Proving the ground-state spin of a seven-site cluster with 13 bonds as a hopping varies

The seven sites have one orbital each, and the 13 bonds are 1–2–…–7, 1–4, 1–5, 2–4, 2–6, 2–7, 3–5 and 4–6. The Hamiltonian is H = −t Σ hᵢⱼ + U Σ nᵢ↑nᵢ↓, where hᵢⱼ = Σσ (c†ᵢσ cⱼσ + h.c.) hops along a bond. Here t = 1 and U = 8, so energies are in units of t.

Let H(λ) be this Hamiltonian with the hopping on 2–4 multiplied by λ. E(S) is the finite model's lowest energy with six electrons and total spin S. Which spin is lowest at each point of 0.8 ≤ λ ≤ 1.6?

Lower bounds are rounded down, intervals where the spin is proved are rounded inwards, and those that contain a crossing outwards. Percentages come from the printed intervals.

Values on a grid prove nothing in between, but each E is a minimum of functions linear in λ, and so is concave. It therefore lies above the chord through any two lower bounds, between their points, and below the straight line ⟨H(λ)⟩ of any one trial state, whose slope is that state's hopping energy on the scaled bonds per unit λ. The lower bounds below come from verified Cholesky factorizations (the numbers of multiplets are 490 for S = 0 and 588 for S = 1; 0.8 s in all), and the lines from the lowest state at each point, rounded upwards.

λ | E(0) ≥ | line above E(0) | E(1) ≥ | line above E(1) | other spins ≥
0.8 | −5.2684 | −4.623 − 0.8065λ | −5.3927 | −5.1098 − 0.3535λ | −4.7052
1.15 | −5.5728 | −4.5062 − 0.9273λ | −5.5702 | −4.812 − 0.6592λ | −4.9908
1.2 | −5.6196 | −4.489 − 0.942λ | −5.6042 | −4.7638 − 0.7002λ | −5.0368
1.6 | −6.0175 | −4.3481 − 1.0432λ | −5.9409 | −4.4011 − 0.9623λ | −5.4402

The lines above E(0) from λ = 1.2 and 1.6 meet at λ ≈ 1.3923, at a height of −5.8005. The nearest rival chord, under E(1), is at −5.7661 there and clears both ends too, so S = 0 on that whole interval. Between λ = 1.15 and 0.8, the chord under E(1) minus the line −4.5062 − 0.9273λ above E(0) goes from 0.002395 to −0.14466, which gives S = 0 from 1.15 down to 1.145. The points were chosen one at a time, each near the middle of a long stretch that was still open. Using every interval's chords and the lines from its two ends, they decide this much:

point added | proved | share of the range left open
0.8 and 1.6 | S = 1 on (0.8, 1.013); S = 0 on (1.387, 1.6) | 47%
1.2 | S = 1 on (0.8, 1.112); S = 0 on (1.164, 1.6) | 6.5%
1.15 | S = 1 on (0.8, 1.137); S = 0 on (1.145, 1.6) | 1.0%

The triplet and the singlet cross somewhere in 1.137 ≤ λ ≤ 1.145. At λ = 1.15 their lines' slopes are −0.6592 and −0.9273, so raising λ favours the singlet.